Two electrons in a harmonic trap with a barrier, in one dimension

Two electrons (ħ = m = 1) move in the continuum on the whole line, in the potential v(x) = 0.5x² + 5 exp(−(x − 0.5)²/0.25). They have the softened Coulomb repulsion w(r) = 1/√(r² + 0.0625). E is the lowest singlet, and E′ the lowest triplet.

Bounds, including those on v, orbital energies and Onsager's cost, are rounded outwards (lower ones down, upper ones up). Gaps come from the printed numbers.

Cutting the line at ±5 with Neumann conditions can only lower E, and v ≥ 12.500 outside. With one or two electrons out there, their repulsion dropped and the rest bounded as below, the energy is at least 1.219 + 12.500 = 13.719 or 2 × 12.500 = 25.000. So a lower bound for |x| < 5 holds on the whole line, up to 13.719.

Inside the cuts, orbitals 1 to 5 have energies of at least 1.219, 2.451, 2.972, 4.416, 4.874. Dropping w gives E ≥ 2 × 1.219 = 2.438.

Onsager: w is positive definite, so the two electrons with countercharges 0.9 and 0.3 at −1 and 1.5 have energy ≥ 0, self-terms included. In place of their repulsion, v gains 0.9w(|x + 1|) + 0.3w(|x − 1.5|), at a cost of ½(2 + 0.9² + 0.3²)w(0) + 0.27w(2.5) ≤ 5.908. The new levels inside the cuts give E ≥ 2 × 3.260 − 5.908 = 0.612, worse than dropping w.

A preliminary trial state gives E ≤ 4.07. Bazley's inequality w ≥ P[P(w + c)⁻¹P]⁻¹P − c holds for any projection P and shift c > 0. If P keeps the orbital products with energy under the cutoff 4.07 + c, all others stay at or above 4.07, and a finite matrix gives the bound. For the orbitals (1,1) alone, ⟨w⟩ ≈ 2.026 would become 1/0.4287 − 0.7 ≈ 1.633 at c = 0.7. The cutoff 4.77 keeps (1,1), (1,2) and (1,3), where 1/(w + 0.7) ≈ [[0.429, −0.029, 0.045], [−0.029, 0.866, −0.095], [0.045, −0.095, 0.479]]. From unrounded entries and orbital energies, H becomes [[4.097, 0.055, −0.209], [0.055, 4.152, 0.229], [−0.209, 0.229, 5.645]], which gives 4.007. The best trial state's main configurations in the first eight orbitals have these uncertified weights.
orbitals | energy | in that matrix's lowest state | in the best trial state
(1,2) | 1.219 + 2.451 = 3.670 | 0.3457 | 0.6881
(1,1) | 2 × 1.219 = 2.438 | 0.6208 | 0.2615
(1,3) | 1.219 + 2.972 = 4.191 | 0.0335 | 0.0367
(3,3) | 2 × 2.972 = 5.944 | left out | 0.0039
(2,3) | 2.451 + 2.972 = 5.423 | left out | 0.0039
(2,2) | 2 × 2.451 = 4.902 | left out | 0.0029
(1,5) | 1.219 + 4.874 = 6.093 | left out | 0.0011
all others | – | under 0.0005 | 0.0019

Rayleigh–Ritz with walls at ±5 gives upper bounds, and gaps are relative to w's effect, 1.63.
c | cutoff | Neumann states | lower | upper | gap | time
0.7 | 4.77 | 3 | 4.007 | 4.097 | 5.5% | 50 ms
3 | 7.07 | 9 | 4.055 | 4.071 | 0.98% | 50 ms
7 | 11.07 | 28 | 4.0612 | 4.0652 | 0.25% | 40 ms
15 | 19.07 | 87 | 4.06266 | 4.06359 | 0.057% | 60 ms
30 | 34.07 | 215 | 4.06295 | 4.06315 | 0.012% | 0.096 s
At the fixed cutoff 19.07, c = 0.75 gives 4.05729, c = 7.5 gives 4.06193, c = 15 gives 4.06266 and c = 16.5 gives only the omitted states' 19.07 − 16.5 = 2.57. Altogether 4.06295 ≤ E ≤ 4.06315.

The same method encloses the other state.
state | bound without w (inside the cuts) | main orbitals and weight | lower | upper | minus E
lowest triplet | 3.670 | (1,2), 98% | 4.1078902 | 4.1078956 | [0.0447402, 0.0449456]

Other repulsions give:
w | E | E′ − E
0.1/√(r² + 0.0625) | [2.63878, 2.63882] | [1.07731, 1.07736]
0.25/√(r² + 0.0625) | [2.93014, 2.93027] | [0.85329, 0.85343]
0.5/√(r² + 0.0625) | [3.38843, 3.38881] | [0.50489, 0.50529]
1.5/√(r² + 0.0625) | [4.30714, 4.30717] | [0.00882, 0.00886]